Delsarte–Yudin and Cohn–Woo three-point bounds for 19 particles on the sphere S⁵ with the softened repulsion 1/(r² + 0.5)³

N = 19 classical particles lie on the unit sphere in ℝ⁶, and r is the chord between two. The energy E sums 1/(r² + 0.5)³ over all 171 pairs, and E₀ is its minimum.

Bounds are rounded outwards (lower ones down, upper ones up). The percentages that pairs and triples leave or close come from the printed bounds.

With t = x·y = 1 − r²/2, a pair has f(t) = 1/(2.5 − 2t)³. The zonal polynomials of S⁵ are P₁ = t, P₂ = (6t² − 1)/5, P₃ = (8t³ − 3t)/5, P₄ = (80t⁴ − 48t² + 3)/35, … By the addition theorem, each structure factor S_k = 1 + (2/19) Σ_pairs P_k(t) is a sum of squares. For h = Σ c_k P_k,
E = 180.5 c₀ − 9.5 h(1) + Σ_pairs (f − h) + 9.5 Σ_(k≥1) c_k S_k,
so E₀ ≥ 180.5 c₀ − 9.5 h(1) if h ≤ f and c₁, c₂, … ≥ 0.

Where should h touch f? The uniform moments are ⟨t^j⟩ = 0, 1/6, 0, 1/16, … If S₁ to S_m vanished, a particle's 18 partners would have Σ t^j = 19⟨t^j⟩ − 1 = −1, 13/6, −1, 3/16, … up to j = m. Rule m, the Gauss or Radau quadrature for these sums, puts w partners at each root t of a polynomial. As f's derivatives are nonnegative, its Hermite interpolant there is an h ≤ f. Each has c_k ≥ 0, and proves E₀ ≥ 9.5 Σ w f. The last column is the rule's own 1 + Σ w P_(m+1)(t), which no real configuration can make negative. All entries are calculated from the unrounded t and w.
m | polynomial | t (w) | f(t) | lower bound | S_(m+1)
1 | 18t + 1 | −1/18 (18) | 0.05617 | 9.60 | −2.5
2 | (t + 1)(102t − 7) | −1 (2.09), 0.069 (15.91) | 0.01097, 0.07581 | 11.67 | −1.7
3 | 72t² + 30t − 7 | −7/12 (5.33), 1/6 (12.67) | 0.02029, 0.09832 | 12.858 | 1.0
At m = 4 the rule needs w = −17 at t = −1. Rule 3 has S₅ = 2.2, S₆ = 0.78, S₇ = 0.30, S₈ = 1.2, S₉ = 1.2, and nothing negative up to k = 16, so by duality those degrees add nothing.

For an explicit h of degree 3, round the nodes to −0.6, −0.6, 0.2, 0.2 (doubled where h is tangent). Calculated unrounded and shown to 5 decimals, f's divided differences are
order 0: 0.01974, 0.01974, 0.10798, 0.10798
order 1: 0.03201, 0.1103, 0.30851
order 2: 0.09785, 0.24777
order 3: 0.1874
h = 0.01974 + 0.03201(t + 0.6) + 0.09785(t + 0.6)² + 0.1874(t + 0.6)²(t − 0.2)
= 0.06069 + 0.17193t + 0.28525t² + 0.1874t³
= 0.10823 + 0.2422 P₁ + 0.23771 P₂ + 0.11712 P₃.
Here f − h = (t + 0.6)²(t − 0.2)² f⁽⁴⁾(ξ)/24 ≥ 0, h(1) = 0.70526 and E₀ ≥ 12.83.

Could real particles follow rule 3? Call its shells A, B. The polynomials ℓ_a = Σ ℓ_ak P_k that are 1 on shell a and 0 on the others are 0.2222 − 1.3333 P₁, 0.7778 + 1.3333 P₁. Sums of their products would be uniform averages, so a pair in shell c, at t, would carry 19 Σ ℓ_ak ℓ_bk P_k(t)/n_k − ℓ_a(1)δ_bc − ℓ_b(1)δ_ac triangles with the other sides a and b, where n_k = 1, 6 counts harmonics. The table uses the unrounded t and ℓ.
ab on c | Gram determinant | count
AA on A | −0.418 | −0.123
AB on A | 0.405 | 4.457
BB on A | 0.572 | 8.21
AA on B | 0.405 | 1.877
AB on B | 0.572 | 3.457
BB on B | 0.926 | 8.21
The count is negative for AA on A. About one particle, each of its B partners would see others at azimuthal cosines −0.629 (×3.457), 0.143 (×8.21), so (from the unrounded values) their structure factors on S⁴ would start 0, 0, 0.29, 1.2, 2.11, 0.55.

For three distinct particles x, y, z let u = x·y, v = x·z, p = y·z − uv and q = (1 − u²)(1 − v²). The zonal polynomials of the azimuths about x become Q₀ = 1, Q₁ = p, Q₂ = (5p² − q)/4, Q₃ = (7p³ − 3pq)/4, Q₄ = (21p⁴ − 14p²q + q²)/8, Q₅ = (33p⁵ − 30p³q + 5pq²)/8, … Averaged over triples, M_k[i, j] = 17⟨u^i v^j Q_k⟩ + ⟨u^(i+j) (1 − u²)^k⟩ is positive semidefinite, by the same addition theorem, and the Gram determinant requires q ≥ p². A semidefinite program adds this up to total degree D, and interval arithmetic verifies its bound.
D | moments | nearest shells t (w) with w > 0.06, uncertified | lower bound | seconds
6 | 22 | −0.58 (5.2), −0.09 (0.4), 0.17 (12.3) | 12.883 | 0.1
8 | 40 | −0.57 (5.6), 0.17 (12.4) | 12.9390 | 0.1
10 | 66 | −0.57 (5.6), 0.17 (12.4) | no gain | 0.6
12 | 101 | −0.57 (5.6), 0.17 (12.4) | no gain | 1.6

The best of 1000 numerical descents has, numerically, 4 kinds of site (8 + 8 + 2 + 1), with t from −0.82 to 0.345. Its verified energy gives 12.9390 ≤ E₀ ≤ 13.0326. Pairs alone leave 1.3% of the upper bound. Triples close 14.3% of that at D = 6, 46.4% at D = 8, 46.4% at D = 10 and 46.4% at D = 12, leaving 0.72%.

At D = 8 the gain over pairs (uncertified) falls to 54% without M₀, 35% without M₁ and 73% without M₂. It stays above 95% without any one of q ≥ p², M₃ and M₄. At D = 10, S₁ to S₅ are 0, 0, 0.077, 0.92, 2.2 in the relaxed optimum (where 0 means under 10⁻⁴) and 8.3×10⁻⁶, 0.018, 0.048, 1.0, 2.0 in the trial. On the trial, the certificate's slack comes from penalized triangles (44%), pairs off the contacts (20%), M₂ (20%), M₁ (15%) and smaller terms (1%). No pair's slack can exceed the gap, so interval bounds on it show that a ground state has every r ≥ 0.4.